Two equal rooms joined by one door

The hard box 0 < x < 12, 0 < y < 8 has a thin hard wall at x = 6, open for 1 < y < 5. Bound the lowest levels of the continuum −∇².

Bounds, including those on the lowest level's shift, are rounded outwards (lower ones down, upper ones up). Gaps and the shift come from the printed numbers.

Without the wall, the first levels are 13π²/576 = 0.2228 and 25π²/576 = 0.42837. With the door shut, the first is 25π²/576 = 0.42837. At energy E, the mode sin qy with q = mπ/8 has κ = √(q² − E), and with unit value at the wall and zero at both ends, its slope drops there by D = 2κ coth 6κ.

Weinstein's method lowers the levels by relaxing ψ = 0 on the wall to the single condition ∫gψ dy = 0. Take g = 1 on (0, 0.75), 7 on (0.75, 1), 12 on (5, 5.25) and 2 on (5.25, 8), so that G = ∫g sin qy dy = [1 + 6 cos(3q/4) − 7 cos(q) + 12 cos(5q) − 10 cos(21q/4) − 2 cos(8q)]/q. At E = 0.308:

m | κ | D | G | G²/D ≤
1 | 0.392157i | −0.7792 | 6.102 | −47.78
2 | 0.5557 | 1.114 | −4.9535 | 22.03
3 | 1.0392 | 2.0784 | 4.4668 | 9.60
4 | 1.4695 | 2.939 | 3.261 | 3.62
5 | 1.8834 | 3.767 | 0.776 | 0.16
6 | 2.290 | 4.580 | 0.618 | 0.09
7 | 2.6923 | 5.385 | 5.142 | 4.91
8 | 3.092 | 6.184 | −1.010 | 0.17
9 | 3.4904 | 6.981 | −0.227 | 0.01
10 | 3.8876 | 7.775 | 2.165 | 0.61

The later terms add at most 6.26, for a total of at most −0.32. A negative total means that the constraint removes the one level below E, so λ₁ ≥ 0.308. From above, let ψ solve −∇²ψ = Eψ in each room. Across the door it is piecewise linear, with 0 at the ends and 3 at 1.5, 6 at 3 and 4 at 4.5. Its transform is F = [−6 sin(q) + 4 sin(3q/2) + 10/3 sin(3q) + 20/3 sin(9q/2) − 8 sin(5q)]/q². At E = 0.32:

m | κ | D | F | F²D ≤
1 | 0.40717i | −0.9696 | 13.963 | −189.0
2 | 0.5448 | 1.0928 | 7.9688 | 69.4
3 | 1.0334 | 2.067 | −3.874 | 31.1
4 | 1.4654 | 2.931 | −3.968 | 46.2
5 | 1.880 | 3.760 | 0.189 | 0.2
6 | 2.2873 | 4.575 | −0.706 | 2.3
7 | 2.690 | 5.380 | −1.487 | 11.9
8 | 3.090 | 6.180 | 0.270 | 0.5
9 | 3.4887 | 6.977 | 0.159 | 0.2
10 | 3.886 | 7.772 | −0.743 | 4.3

The later terms add at most 22.5, for a total of at most −0.4. This has the sign of ∫|∇ψ|² − Eψ², so λ₁ ≤ 0.32. With several functions of each kind the sums become matrices, whose negative eigenvalues count the levels. The first row below starts afresh, with a constant g on each piece of wall and a single hat function in each door, and later rows subdivide these, most finely near the wall's tips. Levels that the first row already fixes to within 0.05% are left out.

functions g, ψ | λ₁ | λ₃ | λ₅ | λ₁'s gap/shift | time
2, 1 | 0.289 to 0.338 | 0.760 to 0.802 | 0.906 to 0.983 | 43% | 70 ms
7, 5 | 0.3119 to 0.3180 | 0.7713 to 0.7788 | 0.9439 to 0.9523 | 5.4% | 0.1 s
14, 11 | 0.3138 to 0.3153 | 0.7734 to 0.7751 | 0.9464 to 0.9483 | 1.3% | 0.1 s
29, 21 | 0.31438 to 0.31453 | 0.7739 to 0.7742 | 0.9471 to 0.9474 | 0.13% | 0.4 s

The shift of λ₁ from the shut room is 0.1138 to 0.1140, and the table divides by the first. This shift is also the splitting from the lowest odd state, since that ignores the door.